A band-filling lower bound for the infinite-U Hubbard model on the square tube at n = 1/4

Spin-½ electrons move on an infinite one-dimensional lattice with sites A, B, C and D in each cell, and the operators c are projected so that no site is doubly occupied. Each cell's bonds, with the far end's cell offset in brackets, are of two types:
  α (legs): A–A(1), B–B(1), C–C(1), D–D(1), with t = 1
  β (rungs): A–B, A–D, B–C, C–D, with t = 0.7
Each site has four bonds.

  H = −Σ_bonds t T_ij,

with T_ij = Σ_σ (c†_iσ c_jσ + h.c.) and n_i = n_i↑ + n_i↓. There are n = 1/4 electrons per site, or 1 per cell, and e is the ground-state energy per site. How well does Pauli's principle for the projected operators bound e?

Bounds are rounded outwards (lower ones down, upper ones up), and a tiny safety margin can shift even round values. Gaps come from the printed numbers.

All sites are equivalent, so a ground state averaged over lattice symmetries and spin rotations has ⟨n_iσ⟩ = 1/8. The projected operators obey {c_iσ, c†_jσ} = δ_ij (1 − n_i,−σ), so a level ε of the hopping matrix holds at most 7/8 of an electron of each spin. For any μ,
  e ≥ 0.25μ + 2 avg f(ε), with f = min(0, τ) and τ = (7/8)(ε − μ),
where avg is the mean over the levels.

At wave number k the levels solve ε⁴ + (8 cos k)ε³ + (10.04 + 12 cos 2k)ε² + (16.16 cos k + 8 cos 3k)ε + 2.08 + 4.08 cos 2k + 2 cos 4k = 0. Let w sum the products of t over the walks of j steps from A to each site. By j:
    1: 1 on A(−1), A(1); 0.7 on B, D. Σw² = 2.98.
    2: 2.98 on A; 1.4 on B(−1), D(−1), B(1), D(1); 1 on A(−2), A(2); 0.98 on C. Σw² = 19.6808.
    3: 5.94 on A(−1), A(1); 5.572 on B, D; 2.94 on C(−1), C(1); 2.1 on B(−2), D(−2), B(2), D(2); 1 on A(−3), A(3). Σw² ≈ 169.59.
    4: 19.6808 on A; 13.888 on B(−1), D(−1), B(1), D(1); 13.6808 on C; 9.88 on A(−2), A(2); 5.88 on C(−2), C(2); 2.8 on B(−3), D(−3), B(3), D(3); 1 on A(−4), A(4). Σw² ≈ 1643.7.
The moment M_j = avg ε^j is (−1)^j w at the start, and M_2j = Σw². So M_2 = 2.98, M_4 = 19.6808, M_6 ≈ 169.59 and M_8 ≈ 1643.7, and odd ones vanish. Numbers marked ≈ are rounded from exact fractions, which the later steps use.

A site's |t| add up to 3.4, so x = ε/3.4 lies in [−1, 1], and any polynomial p(x) ≤ f there gives a bound. It suffices that p ≤ 0 and p ≤ τ, which exact root isolation confirms. The mean of x^j is M_j/3.4^j, shown rounded where it is long.
  μ = −3.4: τ = 0.875ε + 2.975, p = −0.001, and −0.85 + 2(−0.001) gives e ≥ −0.8520.
  μ = −2.1: τ = 0.875ε + 1.8375, p = −0.575x⁴ + 0.634x³ − 0.067x² − 0.059x − 0.006, and −0.525 + 2(−0.006 − 0.067 × 149/578 − 0.575 × 0.14727) gives e ≥ −0.7410.
  μ = −2.3: τ = 0.875ε + 2.0125, p = −0.24x⁶ + 0.568x⁵ − 0.389x⁴ + 0.017x³ + 0.052x² − 0.005x − 0.004, and −0.575 + 2(−0.004 + 0.052 × 149/578 − 0.389 × 0.14727 − 0.24 × 0.10978) gives e ≥ −0.7235.
For the last, with each entry rounded from its exact value:
ε | τ | f | p
−3.4 | −0.963 | −0.963 | −1.161
−2.55 | −0.219 | −0.219 | −0.279
−1.7 | 0.525 | 0 | −0.036
−0.85 | 1.269 | 0 | −0.002
0 | 2.013 | 0 | −0.004
0.85 | 2.756 | 0 | −0.003
1.7 | 3.500 | 0 | −0.002
2.55 | 4.244 | 0 | −0.002
3.4 | 4.988 | 0 | −0.001

Upper bounds come from trial states. Uncorrelated sites, filled at random, have energy 0. A Fermi sea with one fixed spin direction on each site (a net spin of 0.12 per site) gives e ≤ −0.5592. Matrix-product states of bond dimension 16, 40 and 100 give e ≤ −0.5793, −0.5926 and −0.5983. A gap is the distance from a lower bound to −0.5983, relative to the energy 0.5983 gained over the uncorrelated sites.

Higher degrees use longer walks:
highest degree allowed | μ | lower bound | gap | seconds
2 | −3.4 | −0.8520 | 42% | 0.2
4 | −2.1 | −0.7410 | 24% | 0.1
6 | −2.3 | −0.7235 | 21% | 0.1
8 | −2.04 | −0.6934 | 16% | 0.1
12 | −2 | −0.6792 | 14% | 0.2
16 | −1.98 | −0.6727 | 12% | 0.2
24 | −1.92 | −0.6653 | 11% | 0.3

Without the projection, the degree-24 bound on the free band is −0.6904, a gap of 15%.

Anderson's bound instead spreads one cell of H − μN over equivalent terms of an operator h on the sites A0 B0 A1 B1 A2 B2, numbered from 1, and takes its lowest level over all particle numbers. Sites are named by position, so B1 is site B of cell 1. The best weights, at μ = −2.21, round to
  h = −4(T_13 + T_24 + T_35 + T_46)/4 − 1.16(T_12 + T_56)/2 − 1.64 T_34 + 3.89(n_1 + n_2 + n_5 + n_6)/4 + 4.95(n_3 + n_4)/2.
With 0, 1, 2, … electrons the lowest levels are about 0.00, −0.818, −0.821, 0.16, 1.56, 4.10, 8.84. The proved minimum gives e ≥ [−0.8211 − 2.21]/4 ≥ −0.7578. A separate certificate, not shown, has less rounded coefficients, and its own minimum over all particle numbers gives −0.7574.
Below, n varies, and new upper bounds are from mean-field states.
n | no projection | degree 24 | cluster | upper bound
1/8 | −0.4012 | −0.3980 | −0.4251 | −0.3411
1/4 | −0.6904 | −0.6653 | −0.7574 | −0.5983
1/2 | −1.1256 | −0.9836 | −0.9979 | −0.7183
3/4 | −1.3709 | −0.8733 | −0.7241 | −0.5592
7/8 | −1.4266 | −0.5858 | −0.4251 | −0.3411
The cluster beats the degree-24 bound at n = 3/4 and 7/8.

Result: −0.6653 ≤ e ≤ −0.5983, a gap of 11%. The lower bound comes from band filling at degree 24, by a separate certificate that is not shown. The best mean-field energy found, −0.5592, is too high by 0.0391 to 0.1061.